Bazley against Temple for masses 1, 1 and 200 and charges −3/4, −1 and 20

In the 3D continuum (ħ = 1), three particles with masses 1, 1 and 200 and charges −3/4, −1 and 20 have
H = p₁²/2 + p₂²/2 + p₃²/400 + 3/(4r₁₂) − 15/r₁₃ − 20/r₂₃.
E is the bottom of the spectrum at zero total momentum, with no exchange symmetry imposed.

Final and intermediate bounds are rounded outwards (lower ones down, upper ones up). Gaps come from the printed bounds.

1. Bazley's projection. Dropping p₃²/400 leaves the masses 1 and 1 around a fixed centre. Without 3/(4r₁₂) the ground state is exp(−15r₁₃ − 20r₂₃), at −225/2 − 200 = −625/2, and the next level is 675/8 higher. That alone gives E ≥ −312.5. The bare ground state has ⟨r₁₂⟩ = 3/30 + 3/40 − (3·15² + 7·15·20 + 3·20²)/(2·35³) ≤ 0.1287, so by Cauchy–Schwarz 3/(4r₁₂) is at least (3/4)/0.1287 times its projector. That lifts this one state and leaves the next level where it is.
E ≥ −625/2 + min((3/4)/0.1287, 675/8) ≥ −306.673. It also shows that H's second level is at least −228.125.

2. Unscreened exponents. For ψ = exp(−14.9r₁₃ − 19.9r₂₃),
Hψ/ψ = −310.55505 − 0.0255/r₁₃ − 0.0005/r₂₃ + 3/(4r₁₂) − 1.48255·cos θ, with θ the angle at 3.
1/r₁₃ has mean and standard deviation 14.9, and 1/r₂₃ has 19.9; cos θ has mean 0 and variance 1/3. These are independent. Particle 2's cloud has the potential 1/r − (19.9 + 1/r)e^(−39.8r), and ⟨1/r₁₂²⟩ = ∫k dk/((1 + k²/888.04)(1 + k²/1584.04))².
⟨1/r₁₂⟩ = 14.9·19.9·(14.9² + 3·14.9·19.9 + 19.9²)/34.8³ ≈ 10.60653
⟨1/r₁₂²⟩ = 2·296.51²·618.02/174² − 8·296.51⁴·ln(19.9/14.9)/174³ ≈ 192.7910, so Var(1/r₁₂) ≈ 80.293
⟨1/(r₁₂r₁₃)⟩ = 14.9²·19.9·54.7/34.8² ≈ 199.5512, so their covariance is about 41.514
⟨1/(r₁₂r₂₃)⟩ = 19.9²·14.9·49.7/34.8² ≈ 242.1533, so their covariance is about 31.083
⟨cos θ/r₁₂⟩ = 296.51²/34.8³ ≈ 2.0861
H's mean is −310.55505 − 0.0255·14.9 − 0.0005·19.9 + (3/4)·10.60653, between −302.991 and −302.990, so E ≤ −302.990. Its variance, about (0.0255·14.9)² + (0.0005·19.9)² + 1.48255²/3 + (9/16)·80.293 − 0.03825·41.514 − 0.00075·31.083 − 2.223825·2.0861, is at most 39.80.
Temple's inequality, mean − variance/(second level − mean), gives E ≥ −302.991 − 39.80/(302.990 − 228.125) ≥ −303.523.

3. Screened exponents. For ψ = exp(−14.6r₁₃ − 19.7r₂₃),
Hψ/ψ = −302.128125 − 0.327/r₁₃ − 0.2015/r₂₃ + 3/(4r₁₂) − 1.4381·cos θ.
1/r₁₃ has mean and standard deviation 14.6, and 1/r₂₃ has 19.7.
⟨1/r₁₂⟩ = 14.6·19.7·(14.6² + 3·14.6·19.7 + 19.7²)/34.3³ ≈ 10.43543
⟨1/r₁₂²⟩ = 2·287.62²·601.25/174.93² − 8·287.62⁴·ln(19.7/14.6)/174.93³ ≈ 186.6758, so Var(1/r₁₂) ≈ 77.778
⟨1/(r₁₂r₁₃)⟩ = 14.6²·19.7·54/34.3² ≈ 192.7425, so their covariance is about 40.385
⟨1/(r₁₂r₂₃)⟩ = 19.7²·14.6·48.9/34.3² ≈ 235.5081, so their covariance is about 29.930
⟨cos θ/r₁₂⟩ = 287.62²/34.3³ ≈ 2.0500
H's mean is −302.128125 − 0.327·14.6 − 0.2015·19.7 + (3/4)·10.43543, between −303.046 and −303.045, so E ≤ −303.045. Its variance, about (0.327·14.6)² + (0.2015·19.7)² + 1.4381²/3 + (9/16)·77.778 − 0.4905·40.385 − 0.30225·29.930 − 2.15715·2.0500, is at most 49.72.
Temple's inequality gives E ≥ −303.046 − 49.72/(303.045 − 228.125) ≥ −303.710.

4. Retuned exponents, aimed at Temple's bound. For ψ = exp(−14.8r₁₃ − 19.9r₂₃),
Hψ/ψ = −309.062625 − 0.126/r₁₃ − 0.0005/r₂₃ + 3/(4r₁₂) − 1.4726·cos θ.
1/r₁₃ has mean and standard deviation 14.8, and 1/r₂₃ has 19.9.
⟨1/r₁₂⟩ = 14.8·19.9·(14.8² + 3·14.8·19.9 + 19.9²)/34.7³ ≈ 10.56367
⟨1/r₁₂²⟩ = 2·294.52²·615.05/176.97² − 8·294.52⁴·ln(19.9/14.8)/176.97³ ≈ 191.2728, so Var(1/r₁₂) ≈ 79.682
⟨1/(r₁₂r₁₃)⟩ = 14.8²·19.9·54.6/34.7² ≈ 197.6561, so their covariance is about 41.314
⟨1/(r₁₂r₂₃)⟩ = 19.9²·14.8·49.5/34.7² ≈ 240.9429, so their covariance is about 30.726
⟨cos θ/r₁₂⟩ = 294.52²/34.7³ ≈ 2.0761
H's mean is −309.062625 − 0.126·14.8 − 0.0005·19.9 + (3/4)·10.56367, between −303.015 and −303.014, so E ≤ −303.014. Its variance, about (0.126·14.8)² + (0.0005·19.9)² + 1.4726²/3 + (9/16)·79.682 − 0.189·41.314 − 0.00075·30.726 − 2.2089·2.0761, is at most 36.61.
Temple's inequality gives E ≥ −303.015 − 36.61/(303.014 − 228.125) ≥ −303.504.

Result: −303.504 ≤ E ≤ −303.045. Relative to the trial state's total binding, 303.045, the gaps are 3.1% (no repulsion), 1.2% (Bazley), 0.16% (Temple, unscreened exponents), 0.22% (Temple, screened exponents) and 0.15% (Temple, retuned exponents). A large basis gives −303.071 (uncertified), 0.433 above the lower bound and 0.026 below the upper. By Eckart's inequality, the ground state's weight in exp(−14.6r₁₃ − 19.7r₂₃) is at least (303.045 − 228.125)/(303.504 − 228.125) ≥ 0.9939.

Second case. Three particles with masses 1, 1 and 200 and charges −3/2, −1 and 20 have
H = p₁²/2 + p₂²/2 + p₃²/400 + 3/(2r₁₂) − 30/r₁₃ − 20/r₂₃.

1. Bazley's projection. Dropping p₃²/400 leaves the masses 1 and 1 around a fixed centre. Without 3/(2r₁₂) the ground state is exp(−30r₁₃ − 20r₂₃), at −450 − 200 = −650, and the next level is 150 higher. That alone gives E ≥ −650. The bare ground state has ⟨r₁₂⟩ = 3/60 + 3/40 − (3·30² + 7·30·20 + 3·20²)/(2·50³) = 0.0926, so by Cauchy–Schwarz 3/(2r₁₂) is at least (3/2)/0.0926 times its projector.
E ≥ −650 + min((3/2)/0.0926, 150) ≥ −633.81. It also shows that H's second level is at least −500.

2. Unscreened exponents. For ψ = exp(−29.9r₁₃ − 19.9r₂₃),
Hψ/ψ = −648.23505 + 0.0495/r₁₃ − 0.0005/r₂₃ + 3/(2r₁₂) − 2.97505·cos θ, with θ the angle at 3.
1/r₁₃ has mean and standard deviation 29.9, and 1/r₂₃ has 19.9; cos θ has mean 0 and variance 1/3. These are independent. Particle 2's cloud has the potential 1/r − (19.9 + 1/r)e^(−39.8r), and ⟨1/r₁₂²⟩ = ∫k dk/((1 + k²/3576.04)(1 + k²/1584.04))².
⟨1/r₁₂⟩ = 29.9·19.9·(29.9² + 3·29.9·19.9 + 19.9²)/49.8³ ≈ 14.81455
⟨1/r₁₂²⟩ = 2·595.01²·1290.02/498² − 8·595.01⁴·ln(29.9/19.9)/498³ ≈ 377.5908, so Var(1/r₁₂) ≈ 158.12
⟨1/(r₁₂r₁₃)⟩ = 29.9²·19.9·69.7/49.8² ≈ 499.9995, so their covariance is about 57.044
⟨1/(r₁₂r₂₃)⟩ = 19.9²·29.9·79.7/49.8² ≈ 380.5196, so their covariance is about 85.710
⟨cos θ/r₁₂⟩ = 595.01²/49.8³ ≈ 2.8666
H's mean is −648.23505 + 0.0495·29.9 − 0.0005·19.9 + (3/2)·14.81455, between −624.55 and −624.54, so E ≤ −624.54. Its variance, about (0.0495·29.9)² + (0.0005·19.9)² + 2.97505²/3 + (9/4)·158.12 + 0.1485·57.044 − 0.0015·85.710 − 8.92515·2.8666, is at most 343.7.
Temple's inequality, mean − variance/(second level − mean), gives E ≥ −624.55 − 343.7/(624.54 − 500) ≥ −627.31.

3. Screened exponents. For ψ = exp(−29.6r₁₃ − 19r₂₃),
Hψ/ψ = −621.6729 − 0.252/r₁₃ − 0.905/r₂₃ + 3/(2r₁₂) − 2.812·cos θ.
1/r₁₃ has mean and standard deviation 29.6, and 1/r₂₃ has 19.
⟨1/r₁₂⟩ = 29.6·19·(29.6² + 3·29.6·19 + 19²)/48.6³ ≈ 14.3274
⟨1/r₁₂²⟩ = 2·562.4²·1237.16/515.16² − 8·562.4⁴·ln(29.6/19)/515.16³ ≈ 353.677, so Var(1/r₁₂) ≈ 148.40
⟨1/(r₁₂r₁₃)⟩ = 29.6²·19·67.6/48.6² ≈ 476.443, so their covariance is about 52.352
⟨1/(r₁₂r₂₃)⟩ = 19²·29.6·78.2/48.6² ≈ 353.780, so their covariance is about 81.559
⟨cos θ/r₁₂⟩ = 562.4²/48.6³ ≈ 2.7554
H's mean is −621.6729 − 0.252·29.6 − 0.905·19 + (3/2)·14.3274, between −624.84 and −624.83, so E ≤ −624.83. Its variance, about (0.252·29.6)² + (0.905·19)² + 2.812²/3 + (9/4)·148.40 − 0.756·52.352 − 2.715·81.559 − 8.436·2.7554, is at most 403.6.
Temple's inequality gives E ≥ −624.84 − 403.6/(624.83 − 500) ≥ −628.08.

4. Retuned exponents, aimed at Temple's bound. For ψ = exp(−29.8r₁₃ − 19.6r₂₃),
Hψ/ψ = −639.2805 − 0.051/r₁₃ − 0.302/r₂₃ + 3/(2r₁₂) − 2.9204·cos θ.
1/r₁₃ has mean and standard deviation 29.8, and 1/r₂₃ has 19.6.
⟨1/r₁₂⟩ = 29.8·19.6·(29.8² + 3·29.8·19.6 + 19.6²)/49.4³ ≈ 14.65333
⟨1/r₁₂²⟩ = 2·584.08²·1272.2/503.88² − 8·584.08⁴·ln(29.8/19.6)/503.88³ ≈ 369.5877, so Var(1/r₁₂) ≈ 154.87
⟨1/(r₁₂r₁₃)⟩ = 29.8²·19.6·69/49.4² ≈ 492.1345, so their covariance is about 55.465
⟨1/(r₁₂r₂₃)⟩ = 19.6²·29.8·79.2/49.4² ≈ 371.5350, so their covariance is about 84.330
⟨cos θ/r₁₂⟩ = 584.08²/49.4³ ≈ 2.8299
H's mean is −639.2805 − 0.051·29.8 − 0.302·19.6 + (3/2)·14.65333, between −624.74 and −624.73, so E ≤ −624.73. Its variance, about (0.051·29.8)² + (0.302·19.6)² + 2.9204²/3 + (9/4)·154.87 − 0.153·55.465 − 0.906·84.330 − 8.7612·2.8299, is at most 279.0.
Temple's inequality gives E ≥ −624.74 − 279.0/(624.73 − 500) ≥ −626.98.

Result: −626.98 ≤ E ≤ −624.83. Relative to the trial state's total binding, 624.83, the gaps are 4.0% (no repulsion), 1.4% (Bazley), 0.40% (Temple, unscreened exponents), 0.52% (Temple, screened exponents) and 0.34% (Temple, retuned exponents). A large basis gives −624.95 (uncertified). By Eckart's inequality, the ground state's weight in exp(−29.6r₁₃ − 19r₂₃) is at least (624.83 − 500)/(626.98 − 500) ≥ 0.983.